Bounds on LiHe₃⁷⁺ (centred triangle, R = 1 bohr) carried over from other molecules

Two electrons move in the continuum around fixed nuclei: He(1), He(2) and He(3) form an equilateral triangle, at a distance R from Li at its centre, where R = 1. In atomic units Ĥ = h₁ + h₂ + 1/r₁₂, with h = −∇²/2 − 3/r_Li − 2/r_He(1) − 2/r_He(2) − 2/r_He(3). Energies omit the nuclear repulsion, 3·6/1 + 3·4/1.732 ≈ 24.928. The point group is D3h, with Li at (0, 0, 0), He(1) at (1.00, 0, 0), He(2) at (−0.50, 0.87, 0) and He(3) at (−0.50, −0.87, 0). How well do certified results for other charges and sizes bound the energy E of its lowest singlet and triplet, with no new integral?

Bounds are rounded outwards (lower ones down, upper ones up), with L/κ and its weighted sum rounded down and the cost of missing charge up. Percentages come from the printed numbers.

Let another molecule have the certified lower bound L, and fit on some of these centres when enlarged κ times. Scaling gives κT − ΣZ/r + 1/r₁₂ ≥ L/κ with its charges Z, where T is the kinetic energy. Averaging over equivalent placings shares those charges out. From a library of solved molecules of comparable charge and size, a linear program picks some, with weights w that use no more repulsion than Ĥ has (Σw ≤ 1), and leave a share t = 1 − Σwκ ≥ 0 of T. If charges totalling z are missing once w is rounded down, they and tT are bounded like a hydrogenic atom, which costs z²/t for singlets and 5z²/(8t) for triplets. Then E is at least Σ wL/κ less that cost. Each row names a molecule, its charges and the centres that it is put on, and κ is the first two centres' distance here over that in the molecule (rounded up if irrational).

singlets of diatomics | L | κ | Z at Li | Z at He(1) | L/κ | w
Li₂⁴⁺ (3, 3) on Li, He(1) | −13.512 | 1/1.25 = 0.8 | 3 | 1 | −16.890 | 0.267
B₂⁸⁺ (5, 5) on Li, He(1) | −34.558 | 1/1 = 1 | 5 | 5/3 | −34.558 | 0.439
C₂¹⁰⁺ (6, 6) on He(1), He(2) | −44.857 | 1.732051/1.25 ≈ 1.38565 | 0 | 4 | −32.373 | 0.25
weighted sum |  | 0.9990125 | 2.996 | 1499/750 | −27.7739 | 0.956

With z = 0.004 + 3·1/750 and t = 0.0009875, E ≥ −27.7739 − 0.0649 = −27.8388.

singlets of up to three centres | L | κ | Z at Li | Z at He(1) | L/κ | w
He₃⁴⁺ (2, 2, 2) on He(1), Li, He(2) | −9.817 | 1/1.25 = 0.8 | 2 | 4/3 | −12.272 | 5/12
He₃⁴⁺ (2, 2, 2) on He(1), Li, He(2) | −7.411 | 1/2 = 0.5 | 2 | 4/3 | −14.822 | 1/12
Be₃¹⁰⁺ (4, 4, 4) on He(1), Li, He(2) | −35.433 | 1/0.8 = 1.25 | 4 | 8/3 | −28.347 | 0.5
weighted sum |  | 1 | 3 | 2 | −20.5220 | 1

No charge is missing, so E ≥ −20.5220.

singlets of up to four centres | L | κ | Z at Li | Z at He(1) | L/κ | w
HeH₃³⁺ (2, 1, 1, 1) on Li, He(1), He(2), He(3) | −6.878 | 1/1.5 = 2/3 | 2 | 1 | −10.317 | 0.114
LiHe₂H⁶⁺ (3, 2, 2, 1) on Li, He(1), He(2), He(3) | −15.387 | 1/1.25 = 0.8 | 3 | 5/3 | −19.234 | 0.407
Li₄¹⁰⁺ (3, 3, 3, 3) on Li, He(1), He(2), He(3) | −30.011 | 1/0.8 = 1.25 | 3 | 3 | −24.009 | 0.364
BeH₃⁵⁺ (4, 1, 1, 1) on Li, He(1), He(2), He(3) | −21.108 | 1/0.8 = 1.25 | 4 | 1 | −16.887 | 0.114
weighted sum |  | 0.9991 | 2.997 | 1199/600 | −19.6688 | 0.999

With z = 0.003 + 3·1/600 and t = 0.0009, E ≥ −19.6688 − 0.0712 = −19.7400. From above, the library's best singlet trial function for this shape, that of HeH₃³⁺ (2, 1, 1, 1) on Li, He(1), He(2), He(3), with κ = 2/3, has T ≤ 3.166, 1/r₁₂ ≤ 1.001 and Σ1/r ≥ 3.485 at Li and 1.357 at He(1)/He(2)/He(3), so E ≤ 3.166/(2/3)² + (1.001 − 3·3.485 − 6·1.357)/(2/3) ≤ −19.270.

triplets of diatomics | L | κ | Z at Li | Z at He(1) | L/κ | w
BeLi⁵⁺ (4, 3) on Li, He(1) | −17.246 | 1/1.25 = 0.8 | 4 | 1 | −21.558 | 0.6
C₂¹⁰⁺ (6, 6) on Li, He(1) | −49.728 | 1/0.8 = 1.25 | 6 | 2 | −39.783 | 0.1
C₂¹⁰⁺ (6, 6) on He(1), He(2) | −44.837 | 1.732051/1.25 ≈ 1.38565 | 0 | 4 | −32.359 | 0.21
C₂¹⁰⁺ (6, 6) on He(1), He(2) | −43.352 | 1.732051/1.5 ≈ 1.15471 | 0 | 4 | −37.544 | 0.089
weighted sum |  | 0.99875569 | 3 | 1.996 | −27.0500 | 0.999

With z = 3·0.004 and t = 0.00124431, E ≥ −27.0500 − 0.0724 = −27.1224.

triplets of up to three centres | L | κ | Z at Li | Z at He(1) | L/κ | w
He₃⁴⁺ (2, 2, 2) on He(1), Li, He(2) | −7.241 | 1/2 = 0.5 | 2 | 4/3 | −14.482 | 0.238
LiHe₂⁵⁺ (2, 3, 2) on He(1), Li, He(2) | −13.458 | 1/1 = 1 | 3 | 4/3 | −13.458 | 0.314
Be₃¹⁰⁺ (4, 4, 4) on He(1), Li, He(2) | −33.378 | 1/0.8 = 1.25 | 4 | 8/3 | −26.703 | 0.395
Be₃¹⁰⁺ (4, 4, 4) on He(1), He(2), He(3) | −28.469 | 1.732051/1.25 ≈ 1.38565 | 0 | 4 | −20.546 | 0.052
weighted sum |  | 0.9988038 | 2.998 | 749/375 | −19.2887 | 0.999

With z = 0.002 + 3·1/375 and t = 0.0011962, E ≥ −19.2887 − 0.0523 = −19.3410.

triplets of up to four centres | L | κ | Z at Li | Z at He(1) | L/κ | w
HeH₃³⁺ (2, 1, 1, 1) on Li, He(1), He(2), He(3) | −5.761 | 1/1.5 = 2/3 | 2 | 1 | −8.642 | 1/7
LiH₃⁴⁺ (3, 1, 1, 1) on Li, He(1), He(2), He(3) | −8.922 | 1/1.5 = 2/3 | 3 | 1 | −13.383 | 2/7
Li₄¹⁰⁺ (3, 3, 3, 3) on Li, He(1), He(2), He(3) | −27.092 | 1/0.8 = 1.25 | 3 | 3 | −21.674 | 0.5
BH₃⁶⁺ (5, 1, 1, 1) on Li, He(1), He(2), He(3) | −21.619 | 1/0.8 = 1.25 | 5 | 1 | −17.296 | 1/14
weighted sum |  | 1 | 3 | 2 | −17.1308 | 1

No charge is missing, so E ≥ −17.1308. From above, the library's best triplet trial function for this shape, that of HeH₃³⁺ (2, 1, 1, 1) on Li, He(1), He(2), He(3), with κ = 2/3, has T ≤ 3.051, 1/r₁₂ ≤ 0.566 and Σ1/r ≥ 2.610 at Li and 1.385 at He(1)/He(2)/He(3), so E ≤ 3.051/(2/3)² + (0.566 − 3·2.610 − 6·1.385)/(2/3) ≤ −16.496.

Solving this system directly shows the losses. In brackets is each bound's distance from the direct upper bound, relative to the ionization energy (the ion's ground energy, from a separate trial function, less this level's upper bound: −10.533 + 19.330 = 8.797 for ¹A₁′, −10.533 + 16.624 = 6.091 for ³E′):

spin | direct enclosure | direct, without electron repulsion | carried lower bounds | carried upper bound
singlet | [−19.3300720, −19.3300337] | −21.070 (20%) | −27.8388 (97%), −20.5220 (14%), −19.7400 (4.7%) | −19.270 (0.68%)
triplet | [−16.624554, −16.624219] | −17.547 (15%) | −27.1224 (172%), −19.3410 (45%), −17.1308 (8.3%) | −16.496 (2.1%)

The carried bounds alone put the triplet at least 2.1392 above the singlet.